A spin glass with unequal bonds on the two-leg ladder, repeating every 18 sites

The infinite two-leg ladder consists of the integer points (x, y) with y = 0 or 1, with metric R² = x² + y². Spins σ = ±1 have H = −Σ J σσ′, with bonds on the pairs at R² = 1. The couplings have period (9,0). A cell's sites are a (0,0), b (1,0), c (2,0), d (3,0), e (4,0), f (5,0), g (6,0), h (7,0), i (8,0), j (0,1), k (1,1), l (2,1), m (3,1), n (4,1), o (5,1), p (6,1), q (7,1), r (8,1). Two letters name a bond, which may cross into the next cell. Unless listed, J = 1.

Sample 1: J = −1 on hq, kl, qr; J = 2 on en, fg, fo, gp, jk, no, pq; J = 3 on bk, cd, de, ef, gh, lm.
Sample 2: J = −1 on ai, de, ef, gh, gp, hi, op; J = −2 on aj, dm; J = 2 on cl, en, fg, ir, jr; J = 3 on fo, hq, lm, qr.
Sample 3: J = −1 on ab, aj, en, gh; J = 2 on bc, bk, cd, no, pq; J = −3 on mn; J = 3 on ai, de, ef, qr.
Sample 4: J = −1 on fg, fo, jk; J = −2 on cl; J = 2 on aj, hq, jr, lm, mn, no, pq; J = 3 on ab, cd, gp, ir.

Bound each sample's ground-state energy per cell, E₀, over all configurations of the infinite lattice.

Per cell, E = −S + 2W, where S is the sum of the strengths |J|, and W is that sum over the broken (positive) terms. A loop with a negative product of J is frustrated: it must break a bond. If such loops are weighted so that those through each term add to at most its strength, their total weight is at most W. Those tried here repeat no letter, and loops must close in the infinite lattice.

Sample 1 has S = 46. Its shortest candidates have 4 terms (bclk, ghqp), and the best weights give W ≥ 2. Breaking bc, hq in every cell would pay for these, but gives ghirqp no break. Allowing up to 6 terms (6 candidates) gives 3.
The certificate puts weight 1 on bclk, ghqp, ghirqp. So E₀ ≥ −46 + 2·3 = −40.
Setting σ = +1 on the whole cell breaks hq, kl, qr, so W = 3 and E₀ = −40. The shortest loops proved 67% of W. A ground state can break terms with spare strength only at zero density, and here these are ab, ai, aj, bk, cd, de, dm, ef, en, fg, fo, gh, jk, jr, lm, mn, no, op.

Sample 2 has S = 42. Its shortest candidates have 4 terms (abkj, cdml, efon, hirq), and the best weights give W ≥ 4.
The certificate puts weight 1 on abkj, cdml, efon, hirq. So E₀ ≥ −42 + 2·4 = −34.
Setting σ = +1 only on d, h, i, j, p, q, r breaks cd, ef, hi, jk, so W = 4 and E₀ = −34. Strength is spare on ai, aj, bc, cl, de, dm, en, fg, fo, gh, gp, hq, ir, jr, kl, lm, mn, op, pq, qr.

Sample 3 has S = 42. Its shortest candidates have 4 terms (airj, efon, ghqp), and the best weights give W ≥ 3.
The certificate puts weight 1 on airj, efon, ghqp. So E₀ ≥ −42 + 2·3 = −36.
Setting σ = +1 only on a, h, i, n, o, p, q, r breaks fo, gp, jr, so W = 3 and E₀ = −36. Strength is spare on ab, ai, bc, bk, cd, cl, de, dm, ef, fg, hi, jk, kl, lm, mn, no, op, pq, qr.

Sample 4 has S = 43. Its shortest candidates have 4 terms (abkj, bclk, cdml, efon), and the best weights give W ≥ 3.
The certificate puts weight 1 on abkj, cdml, efon. So E₀ ≥ −43 + 2·3 = −37.
Setting σ = +1 only on a, b, c, d, e, f, j, and reversing all spins with each step of (9,0), breaks bk, dm, en, so W = 3 and E₀ = −37. Strength is spare on ab, ai, aj, bc, cd, cl, de, fg, gh, gp, hi, hq, ir, jr, kl, lm, mn, no, op, pq, qr.

All this took 0.1 s.